Weighted cluster bounds for the ionic Hubbard model on the staggered dimer ladder at n = 3/4

Spin-½ electrons move on an infinite one-dimensional lattice with sites A, B, C and D in each cell. Each cell's bonds, with the far end's cell offset in brackets, are of three types:
  α (strong legs): A–B, D–C(1), with t = 1
  β (weak legs): C–D, B–A(1), with t = 0.8
  γ (rungs): A–C, B–D, with t = 1
Each site has three bonds.

  H = −Σ_bonds t T_ij + Σ_sites [U d_i + ε n_i],

with T_ij = Σ_σ (c†_iσ c_jσ + h.c.), n_i = n_i↑ + n_i↓ and d_i = n_i↑ n_i↓. Here U = 12; ε = −1 on A and D; ε = 1 on B and C. There are n = 3/4 electrons per site, or 3 per cell, and e is the ground-state energy per site. How well do clusters of 2 to 7 sites, and stars, bound e from below?

Bounds are rounded outwards (lower ones down, upper ones up), and levels are rounded down unless marked “about”. Unless stated otherwise, gaps and percentages come from the printed numbers.

Single bonds. Sharing each site's terms equally among its bonds writes H − μ Σ n_i, with μ = 0.6, as a sum of two-site operators h.
  α, 2 per cell (1 = A, 2 = B): h = −T_12 + 4(d_1 + d_2) − (8/15) n_1 + (2/15) n_2. With N = 0 to 4 electrons the lowest levels are 0, −0.2 − (1/3)√10 ≥ −1.2541, −1.2421, 3.4 − (1/3)√10 ≥ 2.3459 and 7.2.
  β, 2 per cell (1 = C, 2 = D): h = −0.8 T_12 + 4(d_1 + d_2) + (2/15) n_1 − (8/15) n_2. The levels are 0, −16/15, 1.8 − (1/15)√1729 ≥ −0.9721, 38/15 and 7.2.
  γ, 2 per cell (1 = A, 2 = C): the same h as α.
A cell has ⟨Σ n_i⟩ = 3, so e ≥ [2 × (−1.2541) + 2 × (−1.0667) + 2 × (−1.2541) + 0.6 × 3]/4 ≥ −1.3375.

Stars. Give each site its own terms, with μ = 1.5, and half of each of its bonds. Its neighbours then enter through a single orbital 2, with hopping ½√(Σt²).
  A and D: Σt² = 2 × 1² + 0.8², so h = −√0.66 T_12 + 12 d_1 − 2.5 n_1, with lowest levels 0, −1.25 − 0.05√889 ≥ −2.7409, −3.0623, −2.5690 and 7 for N = 0 to 4.
  B and C: Σt² = 2 × 1² + 0.8², so h = −√0.66 T_12 + 12 d_1 − 0.5 n_1, with lowest levels 0, −1.1, −1.4910, −0.5572 and 11 for N = 0 to 4.
So e ≥ [2 × (−3.0623) + 2 × (−1.4910) + 1.5 × 3]/4 ≥ −1.1517.

Upper bounds come from trial states. Uncorrelated sites, filled at random so as to minimize just the on-site terms, have energy −0.25. A Hartree–Fock state in a tripled cell (local spins up to 0.43, a net spin of 0.02 per site, densities that differ by up to 0.08 on equivalent sites) gives e ≤ −0.6035. Matrix-product states of bond dimension 16, 40 and 100 give e ≤ −0.7266, −0.7375 and −0.7405. A gap is the distance from a lower bound to −0.7405, relative to the energy −0.25 + 0.7405 = 0.4905 gained over the uncorrelated sites.

Anderson's clusters. Averaging a ground state over the lattice's symmetries keeps its energy and gives equivalent terms equal means. The equivalent sites are A ~ D and B ~ C. So if a cluster operator h has the same total coefficient, for each type of term, as one cell of H − μ Σ n_i, then 4e − 3μ = ⟨h⟩, which is at least the lowest level λ of h over all sectors of particle number and Sᶻ. Each bound has its own best μ, and a cluster's means refer to a mixture of the lowest states of h with the right density. Several clusters (I, II, …) may share h, and then their λ add. In equal sharing, each of them counts once for every symmetric copy that it has per cell. The table gives the lower bound on e when each total is shared equally, and when the shares are optimized. Sites are named by position, so B1 is site B of cell 1.
row | sites | shape | bonds | largest sector | equal weights | optimized | gap | seconds
(a) | A0 B0 C0; A0 C0 D0 | path; path | 1α 1γ; 1β 1γ | 9 | −1.2616 | −1.1791 | 89% | 0.2
(b) | A0 B0 C0 D0 | 4-ring | 1α 1β 2γ | 36 | −0.9843 | −0.9811 | 49% | 0.1
(c) | A0 B0 D0 A1 | star | 1α 1β 1γ | 36 | −1.0043 | −0.9881 | 50% | 0.1
(d) | A0 B0 C0 D0 C1 | 4-ring, one dangling site | 2α 1β 2γ | 100 | −0.9200 | −0.8821 | 29% | 0.1
(e) | A0 B0 C0 D0 A1 C1 | two 4-rings | 2α 2β 3γ | 400 | −0.8490 | −0.8236 | 17% | 0.5
(f) | A0 B0 C0 D0 A1 B1 C1 | two 4-rings, one dangling site | 3α 2β 3γ | 1225 | −0.8552 | −0.8151 | 15% | 2
With equal weights (f) loses to some smaller cluster. Optimized, (e) with 6 sites beats every equal-weight row.

Number the sites as listed, from 1. Row (a) has bonds α 12, γ 13 in I and β 23, γ 12 in II. Its optimized weights, at μ = 1.75, round to
  h on I = −2 T_12 − 0.7 T_13 + 12.49 d_1 + 9.85 d_2 + 1.63 d_3 − 2.48 n_1 − 0.43 n_2 − 0.49 n_3.
  h on II = −1.6 T_23 − 1.3 T_12 + 4.91 d_1 + 6.6 d_3 + 12.52 d_2 − 1.41 n_1 − 1.61 n_3 − 0.58 n_2.
With 0, 1, 2, … electrons the lowest levels are about 0.00, −3.81, −4.838, −4.835, −3.60, 5.41, 17.17 on I; 0.00, −3.17, −5.129, −5.127, −1.63, 4.36, 16.83 on II. The proved minima give e ≥ [−4.8383 − 5.1290 + 1.75 × 3]/4 ≥ −1.1794. A separate certificate, not shown, has less rounded coefficients, and its own minima over all particle numbers give −1.1791.

Row (d) has bonds α 12 45, β 34, γ 13 24. Its optimized weights, at μ = 1.65, round to
  h = −0.62 T_12 − 1.38 T_45 − 1.6 T_34 − 0.72 T_13 − 1.28 T_24 + 4.75 d_1 + 19.25 d_4 + 6.03 d_2 + 10.82 d_3 + 7.15 d_5 − 0.93 n_1 − 4.37 n_4 − 0.34 n_2 − 0.77 n_3 − 0.19 n_5.
The levels are about 0.00, −5.60, −7.77, −8.481, −8.476, −8.15, −4.20, 1.61, 8.63, 19.08, 34.80. The proved minimum gives e ≥ [−8.4808 + 1.65 × 3]/4 = −0.8827. A separate certificate with less rounded coefficients gives −0.8821.

Row (e) has bonds α 12 46, β 25 34, γ 13 24 56. Its optimized weights, at μ = 1.56, round to
  h = −1.02 T_12 − 0.98 T_46 − 0.81 T_25 − 0.79 T_34 − 0.5 T_13 − 1.02 T_24 − 0.48 T_56 + 6.54 d_1 + 12.48 d_4 + 4.98 d_5 + 12.45 d_2 + 4.98 d_3 + 6.57 d_6 − 1.4 n_1 − 2.61 n_4 − 1.11 n_5 − 0.53 n_2 − 0.29 n_3 − 0.3 n_6.
The levels are about 0.00, −3.63, −6.09, −7.38, −7.973, −7.976, −7.72, −3.78, 0.79, 6.42, 12.77, 22.95, 35.52. The proved minimum gives e ≥ [−7.9756 + 1.56 × 3]/4 = −0.8239. A separate certificate with less rounded coefficients gives −0.8236.

Row (f) has bonds α 12 47 56, β 25 34, γ 13 24 57. In its certificate, at μ = 1.62, h is the sum over rows of the coefficient times the average of the operators.
operators | equal share | mean at equal shares (uncertified) | optimized coefficient, rounded
T_ij on α bonds, total −2:
  T_12 | 1/3 | 0.57 | −0.93
  T_47 | 1/3 | 0.69 | −0.86
  T_56 | 1/3 | 0.86 | −0.21
T_ij on β bonds, total −1.6:
  T_25 | 1/2 | 0.72 | −0.88
  T_34 | 1/2 | 0.80 | −0.72
T_ij on γ bonds, total −2:
  T_13 | 1/3 | 0.55 | −0.48
  T_24 | 1/3 | 0.48 | −1
  T_57 | 1/3 | 0.61 | −0.52
d_i on A and D, total 24:
  d_1 | 1/3 | 0.01 | 5.76
  d_4 | 1/3 | 0.03 | 11.24
  d_5 | 1/3 | 0.03 | 7
d_i on B and C, total 24:
  d_2 | 1/4 | 0.01 | 12.33
  d_3 | 1/4 | 0.01 | 5.15
  d_6 | 1/4 | 0.01 | 0.78
  d_7 | 1/4 | 0.01 | 5.74
n_i on A and D, total −5.24:
  n_1 | 1/3 | 0.91 | −1.34
  n_4 | 1/3 | 0.87 | −2.45
  n_5 | 1/3 | 0.87 | −1.45
n_i on B and C, total −1.24:
  n_2 | 1/4 | 0.52 | −0.65
  n_3 | 1/4 | 0.65 | −0.22
  n_6 | 1/4 | 0.74 | −0.01
  n_7 | 1/4 | 0.56 | −0.36
The levels are about 0.00, −3.48, −5.97, −7.40, −8.02, −8.120, −8.121, −7.88, −7.09, −2.73, 2.34, 7.73, 13.61, 22.82, 35.04. The proved minimum gives e ≥ [−8.1214 + 1.62 × 3]/4 ≥ −0.8154. A separate certificate with less rounded coefficients gives −0.8151. Equal weights let ⟨T_56⟩ exceed ⟨T_12⟩ by 0.29, and the optimum brings both to about 0.72.

Reweighting (f) gains 0.0401, or 35% of its gap at equal weights. By the unrounded bounds of separate runs, reweighting only T_ij gives 28% of that gain, only n_i gives 18% and only d_i gives 13%. Reweighting all but T_ij gives 41%, all but n_i gives 47% and all but d_i gives 51%.

The gap 0.0746 of (f) splits among the terms of H by the difference of their uncertified means:
term | coefficient per site | mean in the bound | in the best trial state | part of the gap
T_ij on α bonds | −0.5 | 0.72028 | 0.59630 | 0.0620
T_ij on β bonds | −0.4 | 0.67152 | 0.45904 | 0.0850
T_ij on γ bonds | −0.5 | 0.48543 | 0.57273 | −0.0437
d_i on A and D | 6 | 0.02249 | 0.02012 | −0.0142
d_i on B and C | 6 | 0.00853 | 0.00744 | −0.0065
n_i on A and D | −0.5 | 0.87978 | 0.88779 | −0.0040
n_i on B and C | 0.5 | 0.62022 | 0.61221 | −0.0040

Result: −0.8151 ≤ e ≤ −0.7405, a gap of 15%. The lower bound comes from the separate certificate for row (f). The best mean-field energy found, −0.6035, is too high by 0.1370 to 0.2116.